Ground-state energy of soft matter in 3 dimensions with the soft-core repulsion 1/(1 + (r/1.45)⁶)

Identical classical particles lie in 3 dimensions at mean density 1, with the pair energy v(r) = 1/(1 + (r/1.45)⁶). They may coincide. Bound e₀, the infimum of the energy per particle e over all periodic configurations, with any cell and any number of particles in it.

Bounds are rounded outwards (lower ones down, upper ones up). Unless stated otherwise, gaps come from the printed bounds, and shares of the gap are rounded so that they add up.

Poisson summation gives, for any smooth and rapidly falling radial h,
e = [ĥ(0) − h(0)]/2 + ½ Σ n (v − h)(r) + ½ Σ m ĥ(k),
where n is the mean number of partners at distance r, m ≥ 0 is the Bragg intensity at |k| > 0 (1 for each reciprocal vector of a lattice), and transforms use exp(−2πik·x). The first term is Cohn and Kumar's bound if h ≤ v and ĥ ≥ 0. Numerically v̂(0) = 20.06, and v̂ dips to −0.41 at k = 0.59, so h = v isn't allowed. The bcc crystal has its first Bragg shell at 1.122, and putting that at the dip would take (1.122/0.59)³ = 6.9 particles per site.

The best trial crystal from a wider scan, and four of its rivals, with each pair on a site costing v(0) = 1. Both v and e use the unrounded r, and e covers all shells, with the tail bounded.
crystal | per site | first three r (n) on other sites | v(r) | e, at most
fcc | 7 | 2.147 (84), 3.037 (42), 3.719 (168) | 0.0866, 0.0117, 0.00350 | 7.4486
body-centred tetragonal (c/a = 1.4) | 7 | 2.144 (56), 2.154 (28), 3.016 (14) | 0.0874, 0.0850, 0.0122 | 7.4487
ideal hcp | 7 | 2.147 (84), 3.037 (42), 3.506 (14) | 0.0866, 0.0117, 0.00498 | 7.4489
fcc | 8 | 2.245 (96), 3.175 (48), 3.888 (192) | 0.0677, 0.00899, 0.00268 | 7.4594
ideal hcp | 8 | 2.245 (96), 3.175 (48), 3.666 (16) | 0.0677, 0.00899, 0.00381 | 7.4596

A certificate of degree 3. With x = 0.25πr² and y = πk²/0.25, the transform takes x, x², x³ times e⁻ˣ to 1.5 − y, 3.75 − 5y + y², 13.125 − 26.25y + 10.5y² − y³ times 0.25^(−3/2) e⁻ʸ. So
h = (0.998 + 0.35x + 0.0847x² − 0.00313x³) e⁻ˣ has
ĥ = 0.25^(−3/2) (1.79954375 − 0.6913375y + 0.051835y² + 0.00313y³) e⁻ʸ.
Interval arithmetic proves h ≤ v and ĥ ≥ 0. It's nearly tight at r = 0 (v = 1.000, h = 0.9980), r = 2.18 (v = 0.07969, h = 0.07949) and k = 0.62 (ĥ = 0.0014). With ĥ(0) = 14.396 it gives e₀ ≥ 6.69.

Higher degrees, verified in the same way, with the best of five widths. Gaps are relative to the correlation energy, 2.581, by which the upper bound undercuts the 10.03 of uncorrelated particles. The shells (uncertified) are the first with a weight over 0.001 in the relaxed optimum, the cheapest n, m ≥ 0 that obey Poisson's formula to that degree. No configuration need have them.
degree | x/πr² | r (n) | k (m) | lower bound | gap | seconds (for that width)
3 | 0.25 | 0 (5.6), 2.176 (97.4) | 0.618 (14.8) | 6.725 | 28% | 0.07
7 | 0.15 | 0 (6.41), 2.224 (98.9), 3.639 (190) | 0.586 (13.4) | 7.247 | 7.8% | 0.1
15 | 0.15 | 0 (6.34), 2.22 (98.4), 3.646 (190) | 0.588 (13.4), 0.963 (23.8) | 7.325 | 4.8% | 0.1
27 | 0.15 | 0 (6.36), 2.221 (98.6), 3.638 (182) | 0.587 (13.4), 0.962 (24.8) | 7.3524 | 3.7% | 0.3
41 | 0.15 | 0 (6.36), 2.221 (98.7), 3.64 (183) | 0.587 (13.4), 0.962 (24.8) | 7.3612 | 3.4% | 0.5
So 7.3612 ≤ e₀ ≤ 7.4486.

The gap, from unrounded values, shell by shell in the best trial state:
shell | n or m | share of gap
r = 0 | 6 | under 0.1%
r = 2.147 | 84 | 18.5%
r = 3.037 | 42 | 25.6%
k = 0.57 | 8 | 7.1%
k = 0.659 | 6 | 35.1%
k = 0.931 | 12 | 0.8%
Farther shells supply 12.9%.

The last h also proves e₀ ≥ 7.8612ρ − 0.5 at every density ρ. If no two particles are closer than r₀, h ≤ v is only needed beyond it, and degree 41 gives e ≥ 7.3786 for r₀ = 0.1, e ≥ 7.4318 for r₀ = 0.2 and e ≥ 7.5451 for r₀ = 0.3. So no configuration that keeps all particles 0.3 apart can reach e₀.